A particle in a floor plan of eight rectangles

· A B C D
E F G H ·

The columns are 2, 1, 2, 1 and 2 wide, and the rows, from the top, 4 and 4 high. Bound the lowest eigenvalue λ of the continuum −∇² in the lettered region, with ψ = 0 on its walls. Where is the coarse lower bound's slack?

Bounds are rounded outwards (lower ones down, upper ones up). Gaps come from the printed bounds.

Enlarging the region lowers λ, so the enclosing 8×8 box gives λ ≥ π²(1/64 + 1/64) ≥ 0.3084. Rounding it into a disc of the same area 48 also lowers it (Faber–Krahn), so λ ≥ 2.4048²π/48 ≥ 0.3785. Along a wall-to-wall chord of length ℓ, the kinetic energy is at least π²/ℓ² per unit probability. Summed over the axis-parallel chords through a point, 1/ℓ² is 1/64 + 1/36 = 25/576 in A, B, C, F, G and H; 1/36 + 1/16 = 13/144 in D and E. So λ ≥ 25π²/576 ≥ 0.4283.

The inscribed 4×8 rectangle ABCFGH gives λ ≤ 5π²/64 ≤ 0.7711. A better trial state mixes the normalized ground states of three rectangles, each extended by zero: u₁ on ABCFGH (4×8, level 0.7711), u₂ on ABCD (6×4, level 0.8911) and u₃ on EFGH (6×4, level 0.8911). Where they overlap, (∫uᵢuⱼ, ∫∇uᵢ·∇uⱼ) is (0.486, 0.209) for u₁u₂ and u₁u₃. These are rounded to the safe side, and ψ = 2u₁ + u₂ + u₃ has ∫ψ² ≥ 9.888 and ∫|∇ψ|² ≤ 6.5386, so λ ≤ 0.6613.

Hersch's method gives each shared edge its own number p, and adds p∫ψ² over that edge to the energy on one side and −p∫ψ² on the other, which changes nothing in total. Each rectangle then separates into intervals with these Robin coefficients at their ends (∞ at walls), and λ is at least the lowest rectangle's level. The table gives each interval's two coefficients and its ground state, with rounded constants and coordinates measured within the rectangle, and adds up the exact levels, each rounded down.

rectangle | x ends: ground state | y ends: ground state | level ≥
A | (∞, −0.74): sin(0.861x) | (−0.48, ∞): sinh(0.456(4−y)) | 0.740 − 0.208 = 0.532
B | (0.74, 0.21): cos(0.608x − 0.88) | (0, ∞): cos(πy/8) | 0.369 + 0.154 = 0.523
C | (−0.21, 0.56): cos(0.456x + 0.43) | (0.48, ∞): sin(0.568(4−y)) | 0.207 + 0.322 = 0.529
D | (−0.56, ∞): sinh(0.304(2−x)) | (∞, ∞): sin(πy/4) | −0.093 + 0.616 = 0.523
E | (∞, −0.56): sinh(0.304x) | (∞, ∞): sin(πy/4) | −0.093 + 0.616 = 0.523
F | (0.56, −0.21): cos(0.456x − 0.89) | (∞, 0.48): sin(0.568y) | 0.207 + 0.322 = 0.529
G | (0.21, 0.74): cos(0.608x − 0.33) | (∞, 0): sin(πy/8) | 0.369 + 0.154 = 0.523
H | (−0.74, ∞): sin(0.861(1−x)) | (∞, −0.48): sinh(0.456y) | 0.740 − 0.208 = 0.532

Hence λ ≥ 0.523, set by B, D, E and G. Subdividing tightens this. Each row below uses the optimal p on its grid for the lower bound, and Rayleigh–Ritz with piecewise biquadratic functions for the upper one. Graded parts grow as 1:3:5:… from both ends.

parts per side | numbers p | functions | lower | upper | gap/upper | time
1 | 9 | 19 | 0.525 | 0.588 | 11% | 8 ms
2 equal | 50 | 101 | 0.542 | 0.577 | 6.1% | 10 ms
4 equal | 228 | 457 | 0.557 | 0.573 | 2.8% | 30 ms
8 equal | 968 | 1937 | 0.5647 | 0.5716 | 1.2% | 0.1 s
8 graded | 968 | 1937 | 0.5676 | 0.5710 | 0.60% | 0.1 s
16 graded | 3984 | 7969 | 0.56984 | 0.57078 | 0.16% | 0.5 s

The certificate's 0.523 closes 66% of the gap between the chords' 0.4283 and the upper bound 0.57078.

With undivided rectangles, the best p makes all 8 levels equal, and their Lagrange multipliers act as probabilities. On the best trial state the 8 inequalities have a total slack of 0.57078 − 0.525 ≈ 0.046. The shares, uncertified, are:

rectangle | multiplier | trial probability | slack
B, G (each) | 30.1% | 31.8% | 10.1%
C, F (each) | 12.2% | 11.0% | 26.6%
D, E (each) | 5.0% | 4.1% | 7.4%
A, H (each) | 2.7% | 3.1% | 5.9%